Choosing moments to bound the energy of the dianion of [4]dendralene in the Hubbard model

The neutral parent is C₈H₁₀, with the SMILES C=CC(=C)C(=C)C=C. Its eight carbons, numbered in that order, have one π orbital each, and the seven bonds are 1–2–3–4, 5–6, 7–8, 3–5 and 5–7. The Hamiltonian is H = −Σ tᵢⱼhᵢⱼ + U Σ nᵢ↑nᵢ↓, where hᵢⱼ = Σσ (c†ᵢσ cⱼσ + h.c.) hops along a bond. The hopping tᵢⱼ is 0.9 on 2–3, 3–5 and 5–7, and 1.1 on the other bonds, with U = 1.5.

E₀ is the lowest energy of this finite lattice model with 10 π electrons. Which of 11 families of constraints raise a lower bound on it most cheaply?

Bounds are rounded outwards (lower ones down, upper ones up), and in the table of candidates, shares between 1.5% and 2% are rounded down. Unless stated otherwise, gaps and percentages come from the printed numbers.

The Hückel levels are ±2.047, ±1.413, ±0.856 and ±0.591, so 10 free electrons close a shell below a gap of 0.265, at a total of −8.63. With the interaction, the best determinant found, which breaks spin symmetry with |n↑ − n↓| up to 0.35, gives E₀ ≤ −3.92997, and a Lanczos vector of spin 0 over 3136 determinants gives E₀ ≤ −4.17409. Their difference, 0.24412, serves as the correlation energy.

A ground state makes the matrix ⟨A†B⟩ positive semidefinite for A, B in any list of operators, and has ⟨A†(Σnᵢ − 10)⟩ = 0, so the least ⟨H⟩ under these conditions is a lower bound. The first list has 1, cᵢσ, nᵢ, nᵢ↑nᵢ↓, cᵢ↑cᵢ↓, the spins Sᵢ and their adjoints. Averaging over spin rotations and the symmetry (1↔8, 2↔7, 3↔5, 4↔6) leaves 116 unknown moments, and the bound is −5.63299. No state has the optimal moments found. They make atom 2 empty, single and double with probabilities p₀ = 0.000, p₁ = 0.938 and p₂ = 0.062, for which Cauchy–Schwarz limits √(⟨h₁₂⟩² + ⟨h₂₃⟩²) to √(8p₁)(√p₀ + √p₂) = 0.68, yet they have √(1.633² + 0.913²) = 1.87.

At atom 3 the equations of motion are
  [c₃↑, H] = −0.9c₂↑ − 1.1c₄↑ − 0.9c₅↑ + 1.5n₃↓c₃↑,
  [n₃↓c₃↑, H] = 1.5n₃↓c₃↑ − 0.9(n₃↓c₂↑ − S⁻₃c₂↓ + c†₂↓c₃↑c₃↓) − 1.1(n₃↓c₄↑ − S⁻₃c₄↓ + c†₄↓c₃↑c₃↓) − 0.9(n₃↓c₅↑ − S⁻₃c₅↓ + c†₅↓c₃↑c₃↓).
They suggest some of these 11 candidates, each taken together with adjoints, spin-rotated images and i ↔ j:
- Hubbard operators: nᵢ↓cᵢ↑ on the 8 atoms
- hops: Σσ c†ᵢσ cⱼσ on the 7 bonds
- spin-flip hops: c†ᵢ↑cⱼ↓ on the 7 bonds
- spin-dressed electrons: Sᶻᵢcⱼ↑ + S⁻ᵢcⱼ↓ on the 7 bonds
- charge-dressed electrons: nᵢcⱼ↑ on the 7 bonds
- spin twists: Sᵢ×Sⱼ on the 7 bonds
- spin-dressed Hubbard operators: Sᶻᵢ(nⱼ↓ − ½)cⱼ↑ + S⁻ᵢ(nⱼ↑ − ½)cⱼ↓ on the 7 bonds
- distant charge dressings: nᵢcₖ↑ on the 8 pairs i, k two bonds apart
- distant pair dressings: c†ₖ↓cᵢ↑cᵢ↓ on the 8 pairs i, k two bonds apart
- two-site density matrices: ρ ⪰ 0 on the 7 bonds
- three-site density matrices: ρ ⪰ 0 on the 8 connected triples

Each round tries every candidate left. The table gives the share of the remaining gap that it closes, and in brackets the moments that it adds. Of those that close at least 2% and a third of the round's largest share, the best per added moment is kept. A row ends when its family is kept. We stop after six rounds. Figures for sets whose bounds aren't printed use unrounded values.

candidate | round 1 | round 2 | round 3 | round 4 | round 5 | round 6
Hubbard operators | 73% (44) | 73% (33)
hops | 17% (73) | 5% (66) | 0% (66) | 0% (66) | 0% (66) | 0% (42)
spin-flip hops | 11% (52) | 11% (45) | 1% (45) | 1% (37) | 1% (37) | 0% (29)
spin-dressed electrons | 0% (94) | 53% (83) | 58% (125)
charge-dressed electrons | 26% (94) | 29% (83) | 25% (125) | 17% (181) | 14% (241) | 15% (185)
spin twists | 0% (12) | 0% (12) | 0% (12) | 0% (12) | 0% (8) | 0% (8)
spin-dressed Hubbard operators | 0% (110) | 42% (99) | 26% (125) | 23% (161)
distant charge dressings | 0% (113) | 0% (113) | 4% (143) | 3% (228) | 7% (284) | 9% (244)
distant pair dressings | 3% (106) | 0.1% (106) | 1.7% (146) | 5% (215) | 7% (271) | 13% (239)
two-site density matrices | 54% (11)
three-site density matrices | 75% (295) | 47% (284) | 25% (272) | 28% (228) | 25% (200)

round | added | moments | largest block | seconds for the kept set | E₀ ≥ | gap/correlation energy
1 | two-site density matrices | 127 | 8 | 0.09 | −4.84695 | 276%
2 | Hubbard operators | 160 | 8 | 0.1 | −4.35444 | 74%
3 | spin-dressed electrons | 285 | 15 | 0.2 | −4.24923 | 31%
4 | spin-dressed Hubbard operators | 446 | 22 | 0.3 | −4.23218 | 24%
5 | three-site density matrices | 646 | 22 | 0.8 | −4.21758 | 18%
6 | charge-dressed electrons | 831 | 29 | 1.8 | −4.21123 | 15%

The spin-dressed electrons work together with the two-site density matrices: they raise the bound by under 0.001 in round 1, but by 0.359 in round 2. Once the Hubbard operators are in, the gain from three-site density matrices falls from 0.315 to 0.045. Leaving one family out of the final set multiplies its gap by 1.00 (two-site density matrices), 2.9 (Hubbard operators), 1.86 (spin-dressed electrons), 1.18 (spin-dressed Hubbard operators), 1.35 (three-site density matrices) and 1.17 (charge-dressed electrons).

Here are some uncertified moments of the optima found, beside the symmetry-averaged trial state's. Spin correlations are left out where the energy needn't fix them yet.

moment | round 1 | round 2 | round 6 | trial state
⟨n₁⟩ | 1.204 | 1.237 | 1.242 | 1.232
⟨n₂⟩ | 1.115 | 1.172 | 1.157 | 1.147
⟨n₃⟩ | 1.182 | 1.206 | 1.199 | 1.198
⟨n₄⟩ | 1.499 | 1.386 | 1.402 | 1.423
⟨n₁↑n₁↓⟩ | 0.268 | 0.289 | 0.320 | 0.316
⟨n₂↑n₂↓⟩ | 0.202 | 0.301 | 0.290 | 0.284
⟨n₃↑n₃↓⟩ | 0.219 | 0.322 | 0.325 | 0.326
⟨n₄↑n₄↓⟩ | 0.516 | 0.410 | 0.436 | 0.462
⟨h₁₂⟩ | 1.446 | 1.424 | 1.458 | 1.480
⟨h₂₃⟩ | 1.142 | 0.982 | 0.934 | 0.924
⟨h₃₄⟩ | 1.093 | 1.240 | 1.226 | 1.215
⟨h₃₅⟩ | 0.913 | 0.771 | 0.822 | 0.825
⟨S₁·S₂⟩ | – | – | −0.265 | −0.274
⟨S₂·S₃⟩ | – | – | −0.097 | −0.095
⟨S₃·S₄⟩ | – | – | −0.160 | −0.165
⟨S₃·S₅⟩ | – | – | −0.088 | −0.079

The mean occupations per one-electron orbital, each rounded on its own, are:

level | round 1 | round 2 | round 6 | trial state
−2.047 | 1.998 | 1.991 | 1.989 | 1.986
−1.413 | 1.946 | 1.975 | 1.974 | 1.976
−0.856 | 1.999 | 1.974 | 1.972 | 1.972
−0.591 | 1.988 | 1.978 | 1.968 | 1.969
0.591 | 1.992 | 1.636 | 1.770 | 1.818
0.856 | 0.054 | 0.374 | 0.245 | 0.197
1.413 | 0.011 | 0.049 | 0.054 | 0.054
2.047 | 0.012 | 0.023 | 0.027 | 0.027

With the multipliers checked in interval arithmetic, the families kept give −4.21123 ≤ E₀ ≤ −4.17409. For other values of U, here is the bracket with the first list and Hubbard operators, and the share of it that one more family closes.

U | 1 | 2 | 4 | 8 | 16
E₀ ≤ | −5.591 | −2.814 | 2.201 | 11.148 | 27.792
E₀ ≥ | −5.830 | −3.367 | 1.185 | 9.676 | 26.008
hops | 0% | 0% | 0% | 0% | 0%
spin-flip hops | 0.1% | 0.2% | 0% | 0% | 0%
spin-dressed electrons | 78% | 77% | 76% | 76% | 74%
charge-dressed electrons | 63% | 59% | 59% | 60% | 60%
spin twists | 0% | 0% | 0% | 0% | 0%
spin-dressed Hubbard operators | 34% | 37% | 44% | 51% | 57%
distant charge dressings | 9% | 3% | 5% | 5% | 3%
distant pair dressings | 9% | 3% | 4% | 4% | 2%
two-site density matrices | 52% | 56% | 56% | 60% | 67%
three-site density matrices | 63% | 68% | 70% | 74% | 78%